OH⁸⁺ at a bond length of 0.6: from a local energy fitted at a few configurations to a proof

An electron moves around two fixed nuclei on the z axis: A, of charge 8, at z = −0.3, and B, of charge 1, at z = 0.3. Its distances are a from A and b from B. E is the ground-state energy. In atomic units, without the constant Coulomb energy between A and B,
  H = −∇²/2 + V, with V = −8/a − 1/b.
A large variational calculation gives E ≈ −33.6710 (computed), and the continuum starts at 0. The task is to prove a lower bound without a basis set.

The configurations are |a − b| ≤ 0.6 ≤ a + b. Let c = (a² + b² − 0.36)/(2ab), the cosine of the angle between the directions to A and B. The lowest state is unique and has no nodes, so it is a function of a and b. With Δ = ∇²,
  |∇a|² = 1, |∇b|² = 1, ∇a·∇b = c, Δa = 2/a, Δb = 2/b.

The local energy of φ = exp(−S) is
  W = Hφ/φ = V + ΔS/2 − |∇S|²/2.
For any state ψ of this form, integration by parts gives ⟨ψ|H − W|ψ⟩ = ∫|∇ψ − ψ∇φ/φ|²/2 ≥ 0, so E ≥ inf W (Barta's inequality). Here S must be finite inside the region. It may have cusps, but no kink across a surface, which would add a delta function to W. It is easy to choose the coefficients that maximize the lowest W on a sample of configurations, but that proves nothing, since the optimum tends to push W down wherever it is not sampled. So minimize W numerically to find a counterexample, a simple configuration where W is lower, add it to the sample, and optimize again. The coefficients are rounded one at a time, optimizing the rest again. Rounding can lower W a little. The final bound is a round number just below inf W, and its gap to E comes from the printed numbers. Where W can diverge, the constraint is that its leading coefficient is not negative. Limits are for ε → 0⁺.

Take S = αa + βb + γ ln(0.9 − a + b) + δ ln(1 + a² + b²), for which
  ∂S/∂a = α + 2δa/(1 + a² + b²) − γ/(0.9 − a + b),
  ∂S/∂b = β + 2δb/(1 + a² + b²) + γ/(0.9 − a + b),
  ΔS = 2α/a + 2β/b + 12δ/(1 + a² + b²) − 4δa²/(1 + a² + b²)² − 4δb²/(1 + a² + b²)² − 8δabc/(1 + a² + b²)² − 2γ/(a(0.9 − a + b)) + 2γ/(b(0.9 − a + b)) − 2γ/(0.9 − a + b)² + 2γc/(0.9 − a + b)².
The last two terms of S were picked by scanning about 30 simple ones, with constants sized from the variational wave function. That scan already optimized S over all configurations, and proved E ≥ −33.709 with
  S = 8.2742a − 0.315b + 0.411 ln(0.9 − a + b) + 0.096 ln(1 + a² + b²).
Here the coefficients are found again from a sample, and the known optimum's gap to E sets how finely to round, and when to stop.

Begin with a sample of typical configurations, drawn at random from the variational wave function and moved to the nearest points of a coarse grid:
  a = 0.2, b = 0.5 (on the side of A): W ≈ −42 + 5α + 2β − 3.4375γ + 4.3868δ − (0.70711α − 0.24749β − 0.7955γ + 0.027407δ)² − (0.66238β + 0.55199γ + 0.51347δ)²
  a = 0.2, b = 0.6 (on the side of A): W = −α²/2 − αβ/6 + 25αγ/39 − 3αδ/7 − β²/2 − 25βγ/39 − 19βδ/21 − 250γ²/507 − 100γδ/273 − 22δ²/49 + 5α + 5β/3 − 1550γ/507 + 188δ/49 − 125/3
  a = 0.15, b = 0.45 (between A and B, on the side of A): W ≈ −55.5556 + 6.66667α + 2.22222β − 5.09259γ + 4.77801δ − (0.707107α − 0.707107β − 1.17851γ − 0.346338δ)²
  a = 0.15, b = 0.55 (on the side of A): W ≈ −55.152 + 6.6667α + 1.8182β − 4.4468γ + 4.1979δ − (0.70711α − 0.14999β − 0.65931γ + 0.035578δ)² − (0.69102β + 0.53155γ + 0.57367δ)²
  a = 0.045, b = 0.595 (on the side of A): W ≈ −179.458 + 22.2222α + 1.68067β − 14.6773γ + 4.04166δ − (0.707107α − 0.0521582β − 0.523631γ + 0.00115877δ)² − (0.70518β + 0.486331γ + 0.61883δ)²
  a = 0.125, b = 0.675 (on the side of A): W ≈ −65.481 + 8α + 1.4815β − 4.6576γ + 3.54δ − (0.70711α + 0.46617β − 0.16617γ + 0.5479δ)² − (0.53168β + 0.36668γ + 0.48787δ)²
  a = 0.11, b = 0.69 (on the side of A): W ≈ −74.1765 + 9.09091α + 1.44928β − 5.23424γ + 3.47508δ − (0.707107α + 0.597175β − 0.0742786γ + 0.658288δ)² − (0.378659β + 0.255851γ + 0.351128δ)²
  a = 0.05, b = 0.55 (between A and B, on the side of A): W ≈ −161.8 + 20α + 1.818β − 14.01γ + 4.304δ − (0.7071α − 0.7071β − 1.01γ − 0.5418δ)²
  a = 0.25, b = 0.55 (on the side of A): W ≈ −33.818 + 4α + 1.8182β − 2.5γ + 3.9984δ − (0.70711α + 0.012856β − 0.57854γ + 0.26937δ)² − (0.70699β + 0.58916γ + 0.56974δ)²
The last four were added one at a time, because the fits to smaller samples lost too much in rounding.

Round 1. The best coefficients for the sample are about δ = 6.5, γ = 4.4, β = −8.197 and α = 10.228, and the lowest W in it is then −33.168. That is above the computed E, so W must be lower somewhere else.
A counterexample is a = ε, b = 0.6 + ε (at A), where
  εW → α − 2γ/3 − 8.
With these coefficients that is −0.71, so W → −∞. Add it to the sample.

Round 2. The best coefficients for the sample are about δ = 0.066, γ = 0.32, β = −0.225 and α = 8.2134, and the lowest W in it is then −33.696.
A counterexample is a = 0.6 + ε, b = ε (at B), where
  εW → β + 10γ/3 − 1.
With these coefficients that is −0.16, so W → −∞. Add it to the sample.

Round 3. The best coefficients for the sample are about δ = 0.13, γ = 0.4, β = −0.328 and α = 8.2667, and the lowest W in it is then −33.699.
A counterexample is a = 0.59, b = 0.01 (between A and B, on the side of B), where
  W ≈ −113.56 + 1.6949α + 100β + 287.67γ + 4.0802δ − (0.70711α − 0.70711β − 4.4194γ + 0.6084δ)².
With these coefficients that is −36.01. Add it to the sample.

Round 4. The best coefficients for the sample are about δ = 0.144, γ = 0.414, β = −0.348 and α = 8.276, and the lowest W in it is then −33.699.
A counterexample is a = 0.56, b = 0.04 (between A and B, on the side of B), where
  W ≈ −39.29 + 1.786α + 25β + 47.24γ + 4.249δ − (0.7071α − 0.7071β − 3.722γ + 0.5591δ)².
With these coefficients that is −34.548. Add it to the sample.

Round 5. The best coefficients for the sample are about δ = 0.164, γ = 0.44, β = −0.381 and α = 8.2934, and the lowest W in it is then −33.701.
A counterexample is a = 0.6, b = 0.8 (on the side of A), where
  W ≈ −14.583 + 1.6667α + 1.25β − 0.65427γ + 2.18δ − (0.70711α + 0.4714β − 0.21427γ + 0.80139δ)² − (0.52705β + 0.47913γ + 0.42164δ)².
With these coefficients that is −33.914. Add it to the sample.

Round 6. The best coefficients for the sample are about δ = 0.107, γ = 0.413, β = −0.3194 and α = 8.2754, and the lowest W in it is then −33.704.
A counterexample is a = 0.3, b = 0.7 (on the side of A), where
  W ≈ −28.0952 + 3.33333α + 1.42857β − 1.74697γ + 3.15655δ − (0.707107α + 0.370389β − 0.259013γ + 0.596715δ)² − (0.602339β + 0.463337γ + 0.533718δ)².
With these coefficients that is −33.732. Add it to the sample.

Round 7. The best coefficients for the sample are about δ = 0.095, γ = 0.41, β = −0.311 and α = 8.2734, and the lowest W in it is then −33.706.
A counterexample is a = 0.26, b = 0.65 (on the side of A), where
  W ≈ −32.308 + 3.8462α + 1.5385β − 2.1585γ + 3.4679δ − (0.70711α + 0.27217β − 0.33716γ + 0.48421δ)² − (0.65263β + 0.50591γ + 0.56937δ)².
With these coefficients that is −33.711. Add it to the sample.

Round 8. The best coefficients for the sample are about δ = 0.1, γ = 0.414, β = −0.322 and α = 8.2761, and the lowest W in it is then −33.708.
A counterexample is a = 0.01, b = 0.59 (between A and B, on the side of A), where
  W ≈ −801.695 + 100α + 1.69492β − 67.3354γ + 4.08023δ − (0.707107α − 0.707107β − 0.95555γ − 0.608399δ)².
With these coefficients that is −33.721. Add it to the sample.

Round 9. The best coefficients for the sample are about δ = 0.098, γ = 0.413, β = −0.32 and α = 8.2757, and the lowest W in it is then −33.708.
A counterexample is a = 0.02, b = 0.58 (between A and B, on the side of A), where
  W ≈ −401.724 + 50α + 1.72414β − 34.0039γ + 4.13736δ − (0.707107α − 0.707107β − 0.968639γ − 0.592429δ)².
With these coefficients that is −33.713. Add it to the sample.

Round 10. The best coefficients for the sample are about δ = 0.097, γ = 0.412, β = −0.317 and α = 8.275, and the lowest W in it is then −33.709.
No configuration is much lower now. With S = 8.275a − 0.317b + 0.412 ln(0.9 − a + b) + 0.097 ln(1 + a² + b²), the inequality W ≥ −33.71, with its denominators cleared, was verified rigorously for all configurations by Bernstein subdivision. That proves E ≥ −33.71, which leaves a gap of 0.039 to the computed E. This bound is worse than the −33.709 that the scan had already proved. Without rounding, the lowest W in the sample could reach −33.708 (computed). So no coefficients can give more than about that, and the rest of the gap needs more terms.